# Superexchange as a rigorous lower bound: two S–H σ bonds and one lone pair of hydrogen sulfide with its S–H2 and S–H3 bonds stretched to 1.90 Å

Hydrogen sulfide (H₂S, SMILES S), with its S–H2 and S–H3 bonds stretched from 1.33 to 1.90 Å. We keep 6 electrons in 5 atom-centred combinations of RHF/cc-pVDZ orbitals, and freeze the other 12. They are 1 = px(S), 2 = p(S→H2), 3 = s(H2), 4 = p(S→H3), 5 = s(H3). Only the Coulomb integrals (pp|qq) and the larger exchange integrals (pq|pq) are kept, and the mean field of the others is included in h.

H = Σ h_pq E_pq + ½ Σ (pq|rs) (E_pq E_rs − δ_qr E_ps), where E_pq = a†_p↑ a_q↑ + a†_p↓ a_q↓. It is defined by these rounded integrals, in units of 5 millihartree, with h_pq = h_qp and (pq|rs) = (qp|rs) = (rs|pq). Any others are zero.
h11 = −445, h22 = −467, h33 = −358, h44 = −467, h55 = −358, h23 = −28, h24 = −5, h25 = −4, h34 = −4, h35 = −2, h45 = −28
(11|11) = 94, (11|22) = 86, (11|33) = 50, (11|44) = 86, (11|55) = 50, (22|22) = 104, (22|33) = 64, (22|44) = 89, (22|55) = 51, (33|33) = 139, (33|44) = 51, (33|55) = 38, (44|44) = 104, (44|55) = 64, (55|55) = 139
(12|12) = 6, (14|14) = 6, (24|24) = 7

Proved bounds are rounded outwards, and the gaps between them come from the printed numbers. Means, estimates and other approximate numbers below are rounded one at a time, so a list of them can miss its exact total in the last digit, and one that shows as zero may just be small. The bounds and gains that are used to compare choices come from unrounded coefficients, so a proof with rounded ones can differ from them. Choices that are combined are tuned again together, so their gains do not simply add.

The aim is to bound the lowest energy E of 6 electrons from below, starting from the limit of weak hopping. Write n_p = E_pp, T_pq = E_pq + E_qp and S_p for the spin in orbital p, with numbers in place of subscripts, as in T12.

## Charges, spins and hops

An exchange integral K = (pq|pq) contributes −2K S_p·S_q − ½ K n_p n_q, and also moves a pair between the occupations (n_p, n_q) = (2, 0) and (0, 2) with the amplitude K. Adding K to the energy of each of those two makes that pair hopping a square. Dropping these squares leaves
H ≥ D − 28 T23 − 5 T24 − 4 T25 − 4 T34 − 2 T35 − 28 T45 − 12 S1·S2 − 12 S1·S4 − 14 S2·S4,
where D depends only on the occupations. It is Σ h_pp n_p, plus (pp|pp) for each doubly occupied orbital, plus ((pp|qq) − ½ K) n_p n_q for each p < q, less K where they hold (2, 0) or (0, 2).

Writing the occupations of orbitals 1 to 5 in a row, D is lowest for 21111, where it is −1560.5. If the hops t T_pq between two singly occupied orbitals lead to occupations that are higher by Δ and Δ′, second-order perturbation theory lowers their singlet by J ≈ 2t²/Δ + 2t²/Δ′. That is Anderson's superexchange, which is an estimate and not a bound.

| hop | t | rise in D | estimated J |
| --- | --- | --- | --- |
| T23 | −28 | 44.5 (to 22011), 64.5 (to 20211) | 59.55 |
| T24 | −5 | 5.5 (to 22101), 5.5 (to 20121) | 18.18 |
| T25 | −4 | 57.5 (to 22110), 77.5 (to 20112) | 0.97 |
| T34 | −4 | 77.5 (to 21201), 57.5 (to 21021) | 0.97 |
| T35 | −2 | 101 (to 21210), 101 (to 21012) | 0.16 |
| T45 | −28 | 44.5 (to 21120), 64.5 (to 21102) | 59.55 |

## A trial state

H is small enough to diagonalize numerically, so we use the ground state to choose the total spin and up to six ways to pair the spins. Start from a spin state Φ with the occupations 21111, creating the electrons in the order of their orbitals. A bracket [pq] means that the spins of p and q are ↑↓ − ↓↑. Then mix in the hops, with amplitudes that are tuned between 0 and twice the estimate −t/Δ, and rounded:
Φ = 10[23][45] − [24][35]
X = 0.42 E23 + 0.32 E32 + 0.02 E24 + 0.02 E42 + 0.09 E25 + 0.09 E43 + 0.04 E35 + 0.04 E53 + 0.42 E45 + 0.32 E54
ψ = (1 + X + X²/2) Φ
Summing exactly over its determinants gives, for the main couplings and hops,
⟨S2·S3⟩ ≈ −0.58, ⟨S4·S5⟩ ≈ −0.58
⟨T23⟩ ≈ 1.63, ⟨T45⟩ ≈ 1.63
The hops contribute −91.595 to its energy and the rest of H −1536.185, both rounded up, so E ≤ −1627.78.

## Completing the square on each hop

When orbitals p and q hold two electrons, T_pq connects only their singlet |s⟩ to |20⟩ and |02⟩, each with the amplitude √2. For any α, α′ > 0 take the vectors x = α|20⟩ + √2 t|s⟩ and y = α′|02⟩ + √2 t|s⟩. The nonnegative operator xx†/α + yy†/α′ is then that part of t T_pq, plus α|20⟩⟨20| + α′|02⟩⟨02| + J|s⟩⟨s|. When they hold one or three electrons, T_pq has the eigenvalues ±1, so t T_pq + |t| ≥ 0. Altogether,
t T_pq ≥ −F(n_p, n_q) − J |s⟩⟨s|, with J = 2t²/α + 2t²/α′,
where F(2, 0) = α, F(0, 2) = α′, F = |t| when n_p + n_q is odd, and F = 0 otherwise. On singly occupied orbitals |s⟩⟨s| = ¼ − S_p·S_q.

A larger α gives a smaller J, but it is taken from the energy of the ionic occupations, which mustn't sink below the rest. So α can be about Δ, less |t| for each other hop that the transfer leaves with an odd number of electrons, plus the spin energy that the transfer destroys. Occupations with two transfers limit the sum of two α, and at a fixed sum, Σ t²/α is least with each α in proportion to |t|. These values were tuned numerically, and each J is rounded up. To allow for rounding, the tuning for a proof keeps 1.5 millihartree to spare on all the occupations but those of Φ.

| hop | Σ of the sizes of the other hops at its ends | α | α′ | J |
| --- | --- | --- | --- | --- |
| T23 | 15 | 75 | 81 | 40.27 |
| T24 | 64 | 7.2 | 7.2 | 13.89 |
| T25 | 63 | 22 | 37 | 2.32 |
| T34 | 63 | 37 | 22 | 2.32 |
| T35 | 64 | 2.9 | 2.9 | 5.52 |
| T45 | 15 | 75 | 81 | 40.27 |

Now H is at least D − Σ F plus spin terms. These are −J/4 for each hop whose orbitals are both singly occupied, and the Heisenberg model
−12 S1·S2 − 12 S1·S4 + 40.27 S2·S3 − 0.11 S2·S4 + 2.32 S2·S5 + 2.32 S3·S4 + 5.52 S3·S5 + 40.27 S4·S5

## Bounding the spins

In 21111 only orbitals 2, 3, 4 and 5 have spins, so concentrate on the couplings among those, and bound each of the others by itself. Each S_p·S_q lies between −¾ and ¼, which gives about −68.05. But a spin can't satisfy all its couplings at once, so split the model into clusters and bound each whole. Three spins with the couplings a, b and c have their lowest doublet at −(a + b + c)/4 − ½ √(a² + b² + c² − ab − bc − ca), because adding (a + b + c)/4 leaves an operator whose square is constant on doublets. The formula for three spins also gives the lowest singlet of four spins, with a, b, c = J12 + J34, J13 + J24, J14 + J23 in terms of their couplings. Every level of four spins that isn't a singlet appears among the four states with one spin down.

- 40.27 S2·S3 − 0.11 S2·S4 + 2.32 S2·S5 + 2.32 S3·S4 + 5.52 S3·S5 + 40.27 S4·S5 has a, b, c = 80.54, 5.41, 4.64, so the lowest singlet is near −60.41, the lowest state with one spin down near −20.54 and the state with all spins up near 22.65. It is at least −60.41.

With −J/4 for each hop between lone spins, summed and rounded down, the spin terms in 21111 are at least −60.41 − 26.15 = −86.56.

## Checking the occupations

An empty or doubly occupied orbital has no spin, so it drops out of its clusters, and what is left of each is bounded in the same way, rounding down. What remains is a classical problem: to find the lowest total among the 45 ways to occupy the orbitals. The closest contenders are these.

| occupations | D − D(21111) | Σ F | spin terms, at least | total |
| --- | --- | --- | --- | --- |
| 21111 | 0 | 0 | −86.56 | −86.56 |
| 22011 and one more with the same numbers | 44.5 | 90 | −40.28 | −85.78 |
| 12120 and one more with the same numbers | 51.5 | 131 | 0 | −79.5 |
| 22002 and one more with the same numbers | 80.5 | 166.1 | 0 | −85.6 |
| 22020 | 110.5 | 194 | 0 | −83.5 |
| 20202 | 150.5 | 236 | 0 | −85.5 |

The other 36 have totals of at least −76.79. Hence E ≥ −1560.5 − 86.56 = −1647.06.

The lower bound is at most 19.28 below the upper bound. Evaluating each nonnegative part in ψ shows where that slack lies.

| part | slack |
| --- | --- |
| the squares for T23 | 2.95 |
| the squares for T45 | 2.95 |
| the squares for the weaker hops | 9.87 |
| the squares for pair hopping | 1.29 |
| the bounds on the spin terms | 0.19 |
| occupations whose total isn't the lowest | 2.03 |

## Letting α depend on the other orbitals

A transfer can cost much less once other electrons have moved, and a single α has to respect the cheapest case. The least rise in D for each of the main hops between lone spins, first from 21111 and then from any occupations with one electron at each of its ends, is: T23, 44.5 and 16; T24, 5.5 and −20.5; T25, 57.5 and 33; T34, 57.5 and 33; T35, 101 and 75; T45, 44.5 and 16.

The other orbitals' occupations commute with T_pq, so its squares may depend on them. When they differ from those in 21111, use other values β and β′ in place of α and α′. The singlet then costs 2t²/β + 2t²/β′, and any excess over J, rounded up, becomes F(1, 1).

With everything optimized again and nothing rounded, the bound would be about −1646.69 without any β. From there, using β for one hop would gain (computed, not proved): T23, 2.56; T24, 2.97; T25, 0.34; T34, 0.34; T35, 1.22; T45, 2.56. Doing it for all of these would gain 5.09. A hop can help with others though not alone, so start from all of them, and leave out each in turn, smallest gain first, if nine tenths of that total remains. Doing it for T23, T24, T35 and T45, and going through the proof again with rounded values, gives a bound of −1644.87 (computed). That is a gain of only 2.19, less than half of the 5.09 above, so keep the first proof, which is simpler.

## Result

So −1647.06 ≤ E ≤ −1627.78 is proved for this Hamiltonian. The window is 19.28 wide (about 96 millihartree). Diagonalizing in floating point gives E ≈ −1630.49, which isn't part of the proof.

# The same method for two S–H σ bonds and one lone pair of hydrogen sulfide with its S–H2 and S–H3 bonds stretched to 2.80 Å

Hydrogen sulfide (H₂S, SMILES S), with its S–H2 and S–H3 bonds stretched from 1.33 to 2.80 Å. We keep 6 electrons in 5 atom-centred combinations of RHF/cc-pVDZ orbitals, and freeze the other 12. They are 1 = px(S), 2 = p(S→H2), 3 = s(H2), 4 = p(S→H3), 5 = s(H3). Only the Coulomb integrals (pp|qq) and the larger exchange integrals (pq|pq) are kept, and the mean field of the others is included in h.

H = Σ h_pq E_pq + ½ Σ (pq|rs) (E_pq E_rs − δ_qr E_ps), where E_pq = a†_p↑ a_q↑ + a†_p↓ a_q↓. It is defined by these rounded integrals, in units of 5 millihartree, with h_pq = h_qp and (pq|rs) = (qp|rs) = (rs|pq). Any others are zero.
h11 = −418, h22 = −417, h33 = −282, h44 = −417, h55 = −282, h23 = −9, h24 = −1, h35 = −1, h45 = −9
(11|11) = 96, (11|22) = 83, (11|33) = 37, (11|44) = 83, (11|55) = 37, (22|22) = 93, (22|33) = 43, (22|44) = 82, (22|55) = 36, (33|33) = 126, (33|44) = 36, (33|55) = 26, (44|44) = 93, (44|55) = 43, (55|55) = 126
(12|12) = 5, (14|14) = 5, (24|24) = 5

The aim is to bound the lowest energy E of 6 electrons from below, starting from the limit of weak hopping.

## Charges, spins and hops

An exchange integral K = (pq|pq) contributes −2K S_p·S_q − ½ K n_p n_q, and also moves a pair between the occupations (n_p, n_q) = (2, 0) and (0, 2) with the amplitude K. Adding K to the energy of each of those two makes that pair hopping a square. Dropping these squares leaves
H ≥ D − 9 T23 − T24 − T35 − 9 T45 − 10 S1·S2 − 10 S1·S4 − 10 S2·S4,
where D depends only on the occupations. It is Σ h_pp n_p, plus (pp|pp) for each doubly occupied orbital, plus ((pp|qq) − ½ K) n_p n_q for each p < q, less K where they hold (2, 0) or (0, 2).

Writing the occupations of orbitals 1 to 5 in a row, D is lowest for 21111, where it is −1404.5.

| hop | t | rise in D | estimated J |
| --- | --- | --- | --- |
| T23 | −9 | 55.5 (to 22011), 72.5 (to 20211) | 5.15 |
| T24 | −1 | 3.5 (to 22101), 3.5 (to 20121) | 1.14 |
| T35 | −1 | 100 (to 21210), 100 (to 21012) | 0.04 |
| T45 | −9 | 55.5 (to 21120), 72.5 (to 21102) | 5.15 |

## A trial state

H is small enough to diagonalize numerically, so we use the ground state to choose the total spin and up to six ways to pair the spins. Start from a spin state Φ with the occupations 21111, creating the electrons in the order of their orbitals. A bracket [pq] means that the spins of p and q are ↑↓ − ↓↑. Then mix in the hops, with amplitudes that are tuned between 0 and twice the estimate −t/Δ, and rounded:
Φ = 10[23][45] − 3[24][35]
X = 0.16 E23 + 0.12 E32 + 0.03 E24 + 0.03 E42 + 0.01 E35 + 0.01 E53 + 0.16 E45 + 0.12 E54
ψ = (1 + X + X²/2) Φ
Summing exactly over its determinants gives, for the main couplings and hops,
⟨S2·S3⟩ ≈ −0.64, ⟨S2·S4⟩ ≈ 0.17, ⟨S4·S5⟩ ≈ −0.64
⟨T23⟩ ≈ 0.91, ⟨T45⟩ ≈ 0.91
The hops contribute −16.44 to its energy and the rest of H −1398.44, both rounded up, so E ≤ −1414.88.

## Completing the square on each hop

These values were tuned numerically, and each J is rounded up.

| hop | Σ of the sizes of the other hops at its ends | α | α′ | J |
| --- | --- | --- | --- | --- |
| T23 | 2 | 50 | 50 | 6.48 |
| T24 | 18 | 0.26 | 0.26 | 15.39 |
| T35 | 18 | 4.4 | 4.4 | 0.91 |
| T45 | 2 | 50 | 50 | 6.48 |

Now H is at least D − Σ F plus spin terms. These are −J/4 for each hop whose orbitals are both singly occupied, and the Heisenberg model
−10 S1·S2 − 10 S1·S4 + 6.48 S2·S3 + 5.39 S2·S4 + 0.91 S3·S5 + 6.48 S4·S5

## Bounding the spins

In 21111 only orbitals 2, 3, 4 and 5 have spins, so concentrate on the couplings among those, and bound each of the others by itself. Each S_p·S_q lies between −¾ and ¼, which gives about −14.45. But a spin can't satisfy all its couplings at once, so split the model into clusters and bound each whole.

- 6.48 S2·S3 + 5.39 S2·S4 + 0.91 S3·S5 + 6.48 S4·S5 has a, b, c = 12.96, 6.3, 0, so the lowest singlet is near −10.43, the lowest state with one spin down near −5.51 and the state with all spins up near 4.82. It is at least −10.43.

With −J/4 for each hop between lone spins, summed and rounded down, the spin terms in 21111 are at least −10.43 − 7.32 = −17.75.

## Checking the occupations

What remains is a classical problem: to find the lowest total among the 45 ways to occupy the orbitals. The closest contenders are these.

| occupations | D − D(21111) | Σ F | spin terms, at least | total |
| --- | --- | --- | --- | --- |
| 21111 | 0 | 0 | −17.75 | −17.75 |
| 12111 and one more with the same numbers | 2 | 10 | −9.24 | −17.24 |
| 22101 and one more with the same numbers | 3.5 | 18.26 | −0.92 | −15.68 |
| 02121 | 8.5 | 18 | −0.92 | −10.42 |
| 22002 and one more with the same numbers | 89.5 | 104.66 | 0 | −15.16 |

The other 37 have totals of at least −2.98. Hence E ≥ −1404.5 − 17.75 = −1422.25.

The lower bound is at most 7.37 below the upper bound.

| part | slack |
| --- | --- |
| the squares for T23 | 0.49 |
| the squares for T45 | 0.49 |
| the squares for the weaker hops | 1.09 |
| the squares for pair hopping | 0.23 |
| the bounds on the spin terms | 2.54 |
| occupations whose total isn't the lowest | 2.53 |

## Letting α depend on the other orbitals

The least rise in D for each of the main hops between lone spins, first from 21111 and then from any occupations with one electron at each of its ends, is: T23, 55.5 and 17; T24, 3.5 and −10.5; T35, 100 and 86; T45, 55.5 and 17.

The other orbitals' occupations commute with T_pq, so its squares may depend on them. When they differ from those in 21111, use other values β and β′ in place of α and α′.

With everything optimized again and nothing rounded, the bound would be about −1421.61 without any β. From there, using β for one hop would gain (computed, not proved): T23, 0.00; T24, 0.01; T35, 0.00; T45, 0.00. Doing it for all of these would gain 0.01. That is too little of the gap of 7.37 to be worth a second proof.

## Result

So −1422.25 ≤ E ≤ −1414.88 is proved for this Hamiltonian. The window is 7.37 wide (about 37 millihartree). Diagonalizing in floating point gives E ≈ −1414.94, which isn't part of the proof.

# The same method for 8 electrons in 6 orbitals of the molecule N=C=C=S with its H–N–C2–C3 dihedral at 180°

The molecule C₂HNS (SMILES N=C=C=S, with its heavy atoms numbered from the left), with its H–N–C2–C3 dihedral at 180°. Bond lengths in Å: N–C2 1.23; C3–S 1.58. We keep 8 electrons in 6 atom-centred combinations of RHF/6-31G orbitals, and freeze the other 28. They are 1 = sp(N), 2 = p(N), 3 = p(C2), 4 = p(C3), 5 = p(S), 6 = p′(S). Only the Coulomb integrals (pp|qq) and the larger exchange integrals (pq|pq) are kept, and the mean field of the others is included in h.

H = Σ h_pq E_pq + ½ Σ (pq|rs) (E_pq E_rs − δ_qr E_ps), where E_pq = a†_p↑ a_q↑ + a†_p↓ a_q↓. It is defined by these rounded integrals, in units of 5 millihartree, with h_pq = h_qp and (pq|rs) = (qp|rs) = (rs|pq). Any others are zero.
h11 = −570, h22 = −540, h33 = −460, h44 = −443, h55 = −427, h66 = −434, h16 = −6, h23 = −36, h24 = 7, h25 = −1, h34 = −34, h35 = 5, h45 = −24
(11|11) = 147, (11|22) = 127, (11|33) = 66, (11|44) = 41, (11|55) = 26, (11|66) = 27, (22|22) = 147, (22|33) = 73, (22|44) = 40, (22|55) = 25, (22|66) = 27, (33|33) = 131, (33|44) = 69, (33|55) = 35, (33|66) = 38, (44|44) = 129, (44|55) = 58, (44|66) = 58, (55|55) = 97, (55|66) = 84, (66|66) = 91
(12|12) = 15, (56|56) = 5

The aim is to bound the lowest energy E of 8 electrons from below, starting from the limit of weak hopping.

## Charges, spins and hops

An exchange integral K = (pq|pq) contributes −2K S_p·S_q − ½ K n_p n_q, and also moves a pair between the occupations (n_p, n_q) = (2, 0) and (0, 2) with the amplitude K. Adding K to the energy of each of those two makes that pair hopping a square. Dropping these squares leaves
H ≥ D − 6 T16 − 36 T23 + 7 T24 − T25 − 34 T34 + 5 T35 − 24 T45 − 30 S1·S2 − 10 S5·S6,
where D depends only on the occupations. It is Σ h_pp n_p, plus (pp|pp) for each doubly occupied orbital, plus ((pp|qq) − ½ K) n_p n_q for each p < q, less K where they hold (2, 0) or (0, 2).

Writing the occupations of orbitals 1 to 6 in a row, D is lowest for 211112, where it is −2318.

| hop | t | rise in D | estimated J |
| --- | --- | --- | --- |
| T16 | −6 | blocked | none |
| T23 | −36 | 40 (to 220112), 77 (to 202112) | 98.46 |
| T24 | 7 | 76 (to 221012), 105 (to 201212) | 2.22 |
| T25 | −1 | 102 (to 221102), 72 (to 201122) | 0.05 |
| T34 | −34 | 65 (to 212012), 57 (to 210212) | 76.13 |
| T35 | 5 | 110 (to 212102), 43 (to 210122) | 1.62 |
| T45 | −24 | 82 (to 211202), 23 (to 211022) | 64.14 |

## A trial state

H is small enough to diagonalize numerically, so we use the ground state to choose the total spin and up to six ways to pair the spins. Start from a spin state Φ with the occupations 211112, creating the electrons in the order of their orbitals. A bracket [pq] means that the spins of p and q are ↑↓ − ↓↑. Then mix in the hops, with amplitudes that are tuned between 0 and twice the estimate −t/Δ, and rounded:
Φ = 5[23][45] − [24][35]
X = 0.46 E23 + 0.32 E32 − 0.18 E24 + 0.3 E34 + 0.31 E43 − 0.23 E53 + 0.22 E45 + 0.49 E54
ψ = (1 + X + X²/2) Φ
Summing exactly over its determinants gives, for the main couplings and hops,
⟨S2·S3⟩ ≈ −0.50, ⟨S3·S4⟩ ≈ −0.10, ⟨S4·S5⟩ ≈ −0.51
⟨T23⟩ ≈ 1.53, ⟨T34⟩ ≈ 0.66, ⟨T45⟩ ≈ 1.43
The hops contribute −110.935 to its energy and the rest of H −2292.998, both rounded up, so E ≤ −2403.93.

## Completing the square on each hop

These values were tuned numerically, and each J is rounded up.

| hop | Σ of the sizes of the other hops at its ends | α | α′ | J |
| --- | --- | --- | --- | --- |
| T16 | 0 | 8.5 | 8.4 | 17.05 |
| T23 | 47 | 80 | 97 | 59.13 |
| T24 | 95 | 60 | 79 | 2.88 |
| T25 | 72 | 2.2 | 1.9 | 1.97 |
| T34 | 72 | 64 | 75 | 66.96 |
| T35 | 95 | 56 | 24 | 2.98 |
| T45 | 47 | 73 | 45 | 41.39 |

Now H is at least D − Σ F plus spin terms. These are −J/4 for each hop whose orbitals are both singly occupied, and the Heisenberg model
−30 S1·S2 + 17.05 S1·S6 + 59.13 S2·S3 + 2.88 S2·S4 + 1.97 S2·S5 + 66.96 S3·S4 + 2.98 S3·S5 + 41.39 S4·S5 − 10 S5·S6

## Bounding the spins

In 211112 only orbitals 2, 3, 4 and 5 have spins, so concentrate on the couplings among those, and bound each of the others by itself. Each S_p·S_q lies between −¾ and ¼, which gives about −131.48. But a spin can't satisfy all its couplings at once, so split the model into clusters and bound each whole.

- 59.13 S2·S3 + 2.88 S2·S4 + 1.97 S2·S5 + 66.96 S3·S4 + 2.98 S3·S5 + 41.39 S4·S5 has a, b, c = 100.52, 5.86, 68.93, so the lowest singlet is near −85.57, the lowest state with one spin down near −58.71 and the state with all spins up near 43.83. It is at least −85.57.

With −J/4 for each hop between lone spins, summed and rounded down, the spin terms in 211112 are at least −85.57 − 43.83 = −129.4.

## Checking the occupations

What remains is a classical problem: to find the lowest total among the 90 ways to occupy the orbitals. The closest contenders are these.

| occupations | D − D(211112) | Σ F | spin terms, at least | total |
| --- | --- | --- | --- | --- |
| 211112 | 0 | 0 | −129.4 | −129.4 |
| 211121 | 6 | 36 | −94.77 | −124.77 |
| 211022 | 23 | 92 | −59.14 | −128.14 |
| 220112 | 40 | 127 | −41.4 | −128.4 |
| 220121 | 47 | 175 | 0 | −128 |
| 121022 | 58 | 186 | 0 | −128 |
| 202022 | 81 | 207.9 | 0 | −126.9 |
| 220022 | 82 | 209 | 0 | −127 |
| 220202 | 103 | 230.2 | 0 | −127.2 |
| 202202 | 178 | 305 | 0 | −127 |

The other 80 have totals of at least −116.02. Hence E ≥ −2318 − 129.4 = −2447.4.

The lower bound is at most 43.47 below the upper bound.

| part | slack |
| --- | --- |
| the squares for T23 | 6.30 |
| the squares for T34 | 9.86 |
| the squares for T45 | 6.39 |
| the squares for the weaker hops | 11.79 |
| the squares for pair hopping | 1.33 |
| the bounds on the spin terms | 1.35 |
| occupations whose total isn't the lowest | 6.44 |
| rounding of the total and of the rows above | 0.01 |

## Letting α depend on the other orbitals

The least rise in D for each of the main hops between lone spins, first from 211112 and then from any occupations with one electron at each of its ends, is: T23, 40 and −121; T24, 76 and −125; T25, 72 and −80; T34, 57 and 1; T35, 43 and −108; T45, 23 and −78.

The other orbitals' occupations commute with T_pq, so its squares may depend on them. When they differ from those in 211112, use other values β and β′ in place of α and α′.

With everything optimized again and nothing rounded, the bound would be about −2446.45 without any β. From there, using β for one hop would gain (computed, not proved): T23, 1.88; T24, 0.02; T25, 1.03; T34, 2.42; T35, 0.03; T45, 2.10. Doing it for all of these would gain 5.86. A hop can help with others though not alone, so start from all of them, and leave out each in turn, smallest gain first, if nine tenths of that total remains. Do it for T23, T34 and T45.

| hop | α | α′ | J | β, β′ and F(1, 1) |
| --- | --- | --- | --- | --- |
| T16 | 8.4 | 8.4 | 17.15 | none |
| T23 | 69 | 106 | 62.02 | 88, 81, 0 |
| T24 | 53 | 100 | 2.83 | none |
| T25 | 1.4 | 1.2 | 3.1 | none |
| T34 | 94 | 94 | 49.2 | 74, 83, 9.9 |
| T35 | 66 | 11 | 5.31 | none |
| T45 | 96 | 37 | 43.14 | 53, 46, 3.64 |

The clusters become
- 62.02 S2·S3 + 2.83 S2·S4 + 3.1 S2·S5 + 49.2 S3·S4 + 5.31 S3·S5 + 43.14 S4·S5 has a, b, c = 105.16, 8.14, 52.3, so the lowest singlet is near −83.47, the lowest state with one spin down near −49.06 and the state with all spins up near 41.40. It is at least −83.47.

With −J/4 for each hop between lone spins, summed and rounded down, the spin terms in 211112 are at least −83.47 − 41.4 = −124.87.

| occupations | D − D(211112) | Σ F | spin terms, at least | total |
| --- | --- | --- | --- | --- |
| 211112 | 0 | 0 | −124.87 | −124.87 |
| 211121 | 6 | 45.9 | −84.01 | −123.91 |
| 211022 | 23 | 84 | −62.03 | −123.03 |
| 220112 | 40 | 119.64 | −43.15 | −122.79 |
| 220121 | 47 | 170 | 0 | −123 |
| 121022 | 58 | 180 | 0 | −122 |
| 202112 | 77 | 156.64 | −43.15 | −122.79 |
| 211202 | 82 | 143 | −62.03 | −123.03 |
| 120212 | 84 | 207 | 0 | −123 |
| 220202 | 103 | 225.4 | 0 | −122.4 |

The other 80 have totals of at least −122. Hence E ≥ −2318 − 124.87 = −2442.87.

The lower bound is at most 38.94 below the upper bound.

| part | slack |
| --- | --- |
| the squares for T23 | 7.64 |
| the squares for T34 | 7.05 |
| the squares for T45 | 7.56 |
| the squares for the weaker hops | 11.36 |
| the squares for pair hopping | 1.33 |
| the bounds on the spin terms | 0.11 |
| occupations whose total isn't the lowest | 3.88 |
| rounding of the total and of the rows above | 0.01 |

## Result

So −2442.87 ≤ E ≤ −2403.93 is proved for this Hamiltonian. The window is 38.94 wide (about 195 millihartree). Diagonalizing in floating point gives E ≈ −2408.24, which isn't part of the proof.